A moment bootstrap for the two-orbital Hubbard model on the simple cubic lattice at n = 1

Spin-½ electrons move on an infinite three-dimensional lattice. Each site i also has a second orbital, labelled i′. The bond vectors, in the lattice basis, are (1,0,0), (0,1,0), (0,0,1). Each site has six bonds.

  H = Σ_bonds [−t T_ij − t′ T_i′j′] + Σ_sites [U d_i + U₂ d_i′ + ε′ n_i′ + U′ n_i n_i′],

with T_ij = Σ_σ (c†_iσ c_jσ + h.c.), n_i = n_i↑ + n_i↓ and d_i = n_i↑ n_i↓. Here t = 1, t′ = 0.2, U = 2, U₂ = 2, ε′ = 2 and U′ = 2. There is n = 1 electron per site, and e is the ground-state energy per site. Which families of operators raise the lower bound on e most?

Bounds on e are rounded outwards (lower ones down, upper ones up), and a tiny safety margin can shift even round values. Gaps and percentages come from the rounded bounds.

For any operators O_a, the matrix ⟨O_a† O_b⟩ is positive semidefinite. The expectation values (moments) of a ground state averaged over the symmetries of H obey this. So the least energy of all symmetric moments that do, and that have the given density, is a lower bound, which a sum of squares certifies. Sites are named by position, so 100 is the site at (1,0,0). The equations of motion
  [c↑(111), H] = −[c↑(011) + c↑(101) + c↑(110) + c↑(112) + c↑(121) + c↑(211)] + 2 n↓(111) c↑(111) + 2 n(111′) c↑(111),
  [c↑(111′), H] = −0.2 [c↑(011′) + c↑(101′) + c↑(110′) + c↑(112′) + c↑(121′) + c↑(211′)] + 2 c↑(111′) + 2 n↓(111′) c↑(111′) + 2 n(111) c↑(111′)
suggest which O to try.

Positive density matrices on single bonds, kept throughout, give e ≥ −5.5208. At that optimum the amplitudes g = ⟨c†_i↑ c_j↑⟩ around the unprimed orbital of a site have Σg² = 6 × 0.4983² ≈ 1.490, above Pauli's limit ⟨n↑⟩(1 − ⟨n↑⟩) = 0.500 × 0.500 ≈ 0.250. Operators are taken from windows: those of radius 0 and 1, counted in bonds, around the sites 000 001 hold 2 and 12 sites. Taking as O every c_i and c†_i in the largest window gives −2.4060. That optimum has Σg² = 6 × 0.204² ≈ 0.250. The orbital is empty, spin up, spin down or doubly occupied with probabilities 0.022, 0.478, 0.478 and 0.022, for which Cauchy–Schwarz allows 0.478(√0.022 + √0.022)² ≈ 0.042, so no state has these moments. Adding all on-site c†cc gives −2.0001.

Upper bounds come from trial states. Uncorrelated sites, filled at random so as to minimize just the on-site terms, have energy 0. A Hartree–Fock state with no appreciable local spins and about equal densities on all sites gives e ≤ −1.5029. Separate rods holding 1/2 of the bonds, in matrix-product states of bond dimension 50, give e ≤ −0.9854. A gap is the distance from a lower bound to −1.5029, relative to the energy 1.5029 gained over the uncorrelated sites.

Each round now tries every remaining family and keeps the best. One-site operators fill the window of radius 1, and the others that of radius 0, which has 1 bond. Here a pair i, j is a bond; ñ_i = n_i − 1; b_iσ = (2n_i,−σ − 1)c_iσ; S is the spin. Adjoints and all spin components are included, and an index may be primed. A ground state also has ⟨[H, O]⟩ = 0, which is tried for number-conserving O of low degree whose equation needs no new moments. Each entry is the rise of the rounded lower bound, in percent of the distance 0.4972 from −2.0001 to the upper bound, and 0 stands for anything under 0.05.
family | new moments at first | round 1 | round 2
{n_i, n_i², S_i S_i′, c†_i c_i′, S_i, c†_i c_j} | 256 | 0 | 0
{c_i c_i, c_i c_j} | 67 | 0 | 0
ñ_i c_j | 156 | 0 | 0
S_i c_j | 188 | 0.1 | 0.5
c†_i c_j c_j | 156 | 0 | 0
S_i S_j | 0 | 0 | 0
ñ_i ñ_j | 0 | 0 | 0
{c†_i b_j, b†_i b_j} | 0 | 0 | 0
S_i b_j | 188 | 0.2 | kept
ñ_i b_j | 156 | 0.2 | 0
⟨[H, O]⟩ = 0 | 0 | 0 | 0

In the ladder each row adds to those above it. The last columns are some uncertified means at one optimum. Sums and limits use their unrounded values.
added | moments | largest matrix | seconds for this solve alone | lower bound | gap | d_i | T_ij | Σg² | its Cauchy–Schwarz limit
bonds only | 512 | 36 | 0.8 | −5.5208 | 267% | 0.229 | 1.993 | 1.490 | 0.248
c_i | 527 | 36 | 1 | −2.4060 | 60% | 0.022 | 0.817 | 0.250 | 0.042
on-site c†cc | 802 | 120 | 2 | −2.0001 | 33% | 0.200 | 0.800 | 0.240 | 0.240
S_i b_j | 990 | 128 | 3 | −1.9989 | 33% | 0.201 | 0.800 | 0.240 | 0.240
S_i c_j | 1162 | 136 | 5 | −1.9962 | 33% | 0.204 | 0.801 | 0.241 | 0.241
all the others at once | 2197 | 160 | 12 | −1.9958 | 33% | 0.206 | 0.802 | 0.241 | 0.242
A spin with six neighbours has Σ_j S_i·S_j ≥ −2. In the row 'S_i b_j', the unprimed orbital of a site holds a spin with probability 0.598, which allows −1.196, yet the sum is −2.122. The later rows respect this to 0.01 on that orbital.

From the bound −1.9962 after round 2, leaving out c_i costs 1.1019; on-site c†cc costs 0.2573; S_i b_j costs 0.0034; S_i c_j costs 0.0027.

The gap 0.4929 of the best bound splits among the terms of H by the difference of their uncertified means:
term | coefficient per site | mean in the bound | in the best trial state | part of the gap
d_i | 2 | 0.2058 | 0.2500 | 0.088
T_ij | −3 | 0.8025 | 0.6676 | 0.405
Four smaller terms, not listed, make up next to nothing.

Result: −1.9958 ≤ e ≤ −1.5029, a gap of 33%.